Onsager's lower bound for Dy⁶⁺

The dysprosium ion Dy⁶⁺ has 60 electrons and a fixed nucleus, with H = Σᵢ(−½∇ᵢ² − 66/rᵢ) + W (continuum, nonrelativistic, atomic units), where W sums 1/rᵢⱼ over 1770 pairs. Bound its lowest energy E by replacing W with a one-electron potential.

Bounds are rounded outwards (lower ones down, upper ones up). Gaps and percentages come from the printed numbers.

The Hartree–Fock determinant [Kr] 4d¹⁰ 4f⁷ 5s² 5p⁵ ⁹P gives E ≤ −11632. Its repulsion, 4171, is a spherical Hartree energy of 4418 less X = 247 for exchange and self-interaction. Dropping W leaves hydrogenic shells with 2, 8, 18 and 32 electrons, so E ≥ −66²(2/2 + 8/8 + 18/18 + 32/32) = −17424.

Smear each electron into a unit cloud ∝ exp(−|x − xᵢ|²/s²). By Newton's theorem two clouds repel by at most 1/rᵢⱼ, and the 60 clouds minus any screening charge σ have positive Coulomb energy, a square that we drop. If σ is a sum of Gaussians with charges q and radii a,

W ≥ Σᵢu(rᵢ) − D,  u(r) = Σq erf(r/√(a² + s²))/r − 1/(√(2π)s),  D = ΣΣqq′/√(π(a² + a′²)).

The electrons are now independent, so E is at least the sum of the 60 lowest levels of −½∇² − 66/r + u, less D. One Gaussian, with q = 46.3, a = 0.23 and s = 0.069, makes u = 46.3 erf(r/√0.057661)/r − 1/(0.069√(2π)) and D = 46.3²/(0.23√(2π)) ≤ 3718.30. Sturm counts bound the levels from below, per electron: 1s² −1967.08, 2s² −344.15, 2p⁶ −341.01, 3s² −79.30, 3p⁶ −74.53, 3d¹⁰ −63.84, 4s² −31.11, 4p⁶ −28.88, 4d¹⁰ −24.40, 5s² −19.30, 5p⁶ −18.37, 4f⁶ −18.29, so E ≥ −8650.76 − 3718.30 ≥ −12370.

Mean radii run from 0.023 to 1.4, so let each electron take, at each r, the allowed s that makes u largest. Each row refits the parameters (the first four rows start from the later ones), and its gap is measured from −11632.

Gaussians in σ | total charge | allowed widths | E ≥ | gap | gap/X | seconds
1 | 46.3 | 0.069 | −12370 | 738 | 2.99 | 1
5 | 59.82 | 0.057 | −12122 | 490 | 1.98 | 1
5 | 59.9 | 0.035, 0.12 | −11956 | 324 | 1.31 | 2
5 | 60.07 | 0.027, 0.063, 0.17 | −11910 | 278 | 1.13 | 2
1 | 45.6 | all | −12217 | 585 | 2.37 | 0.6
2 | 55.6 | all | −11907 | 275 | 1.11 | 0.9
3 | 58.1 | all | −11873 | 241 | 0.976 | 3
4 | 58.9 | all | −11870 | 238 | 0.964 | 5
5 | 60 | all | −11869 | 237 | 0.960 | 5

Of the first row's gap, more Gaussians alone remove 34%, free widths alone 21%, and both 68%.

With the single width 0.057, (q, a) = (5.7, 0.069), (0.62, 0.11), (16.8, 0.16), (23, 0.45), (13.7, 1) gives D ≤ 4098.91 and, per electron, the lower bounds 1s² −1926.20, 2s² −321.81, 2p⁶ −314.08, 3s² −77.32, 3p⁶ −71.75, 3d¹⁰ −59.05, 4s² −22.74, 4p⁶ −20.38, 4d¹⁰ −15.66, 5s² −10.95, 5p⁶ −10.24, 4f⁶ −9.76, so E ≥ −8022.40 − 4098.91 ≥ −12122.

The last row's (q, a) = (1.5, 0.021), (6.1, 0.063), (16.2, 0.17), (27.8, 0.48), (8.4, 1.1) gives D ≤ 4406.82 (the unrounded sum of self-energies near 42.7, 236, 616, 642, 25.6 and cross terms near 155, 160, 97.9, 12.9, 615, 395, 52.5, 998, 138, 220). At a few radii, with one term for each Gaussian and the smeared electron's self-energy last, adding the terms as rounded:

r | best s | u(r) | screened charge 66 − ru
0.01 | 0.015 | 62 + 105 + 107 + 65 + 9 − 27 = 321 | 62.8
0.03 | 0.020 | 43 + 97 + 106 + 65 + 9 − 20 = 300 | 57.0
0.1 | 0.041 | 15.0 + 57.3 + 94.2 + 64.2 + 8.6 − 9.7 = 229.6 | 43.0
0.3 | 0.098 | 5.0 + 20.3 + 52.3 + 56.9 + 8.4 − 4.1 = 138.8 | 24.4
1 | 0.33 | 1.50 + 6.10 + 16.20 + 27.38 + 6.57 − 1.21 = 56.54 | 9.5
3 | 1.2 | 0.50 + 2.03 + 5.40 + 9.26 + 2.77 − 0.33 = 19.63 | 7.1

Its lowest levels, beside those of the bare nucleus:

subshell | electrons | −66²/2n² | level ≥ | running sum
1s | 2 | −2178 | −1870.07 | −3740.14
2s | 2 | −545 | −306.07 | −4352.28
2p | 6 | −545 | −293.31 | −6112.14
3s | 2 | −242 | −71.20 | −6254.54
3p | 6 | −242 | −65.21 | −6645.80
3d | 10 | −242 | −53.73 | −7183.10
4s | 2 | −136 | −16.84 | −7216.78
4p | 6 | −136 | −14.39 | −7303.12
4d | 10 | −136 | −9.89 | −7402.02
5s | 2 | −87.1 | −4.86 | −7411.74
4f | 12 | −136 | −4.14 | −7461.42

So E ≥ −7461.42 − 4406.82 ≥ −11869, and the gap of 237 is 2.0% of the upper bound's size and 5.7% of the repulsion. Compared with the determinant, the lowest filling has 5 more in 4f, with 5 fewer in 5p. Deleting each Gaussian in turn, without refitting, costs 52, 368, 1032, 889 and 34.

Evaluating each step in the determinant splits the gap (uncertified):

source | first row | last row
smearing | 296 | 102
square: clouds about their spherical mean | 195 | 130
square: that mean minus σ | 203 | 2
the rest: orbital relaxation, mesh and rounding | 44 | 3

The hole energy, u minus the potential of σ, stands in for exchange. Per electron:

orbital | ⟨r⟩ | s there | exchange | hole energy | ratio
1s | 0.023 | 0.018 | −23.0 | −34.9 | 1.5
2s | 0.098 | 0.041 | −9.32 | −16.2 | 1.7
2p | 0.083 | 0.036 | −9.23 | −18.0 | 2.0
3s | 0.25 | 0.083 | −4.53 | −8.25 | 1.8
3p | 0.24 | 0.080 | −4.38 | −8.63 | 2.0
3d | 0.21 | 0.071 | −4.18 | −9.04 | 2.2
4s | 0.56 | 0.17 | −2.25 | −4.13 | 1.8
4p | 0.57 | 0.17 | −2.08 | −4.09 | 2.0
4d | 0.60 | 0.18 | −1.76 | −3.89 | 2.2
4f | 0.68 | 0.20 | −1.46 | −3.33 | 2.3
5s | 1.3 | 0.46 | −0.722 | −1.58 | 2.2
5p | 1.4 | 0.50 | −0.611 | −1.45 | 2.4

Summed over the determinant's electrons, hole energies overshoot exchange by 24, 66, 82, 50 and 5.9 in shells n = 1, 2, 3, 4 and 5. The gap is 60 times the 5p orbital's binding energy, 3.94, far too coarse for ionization energies.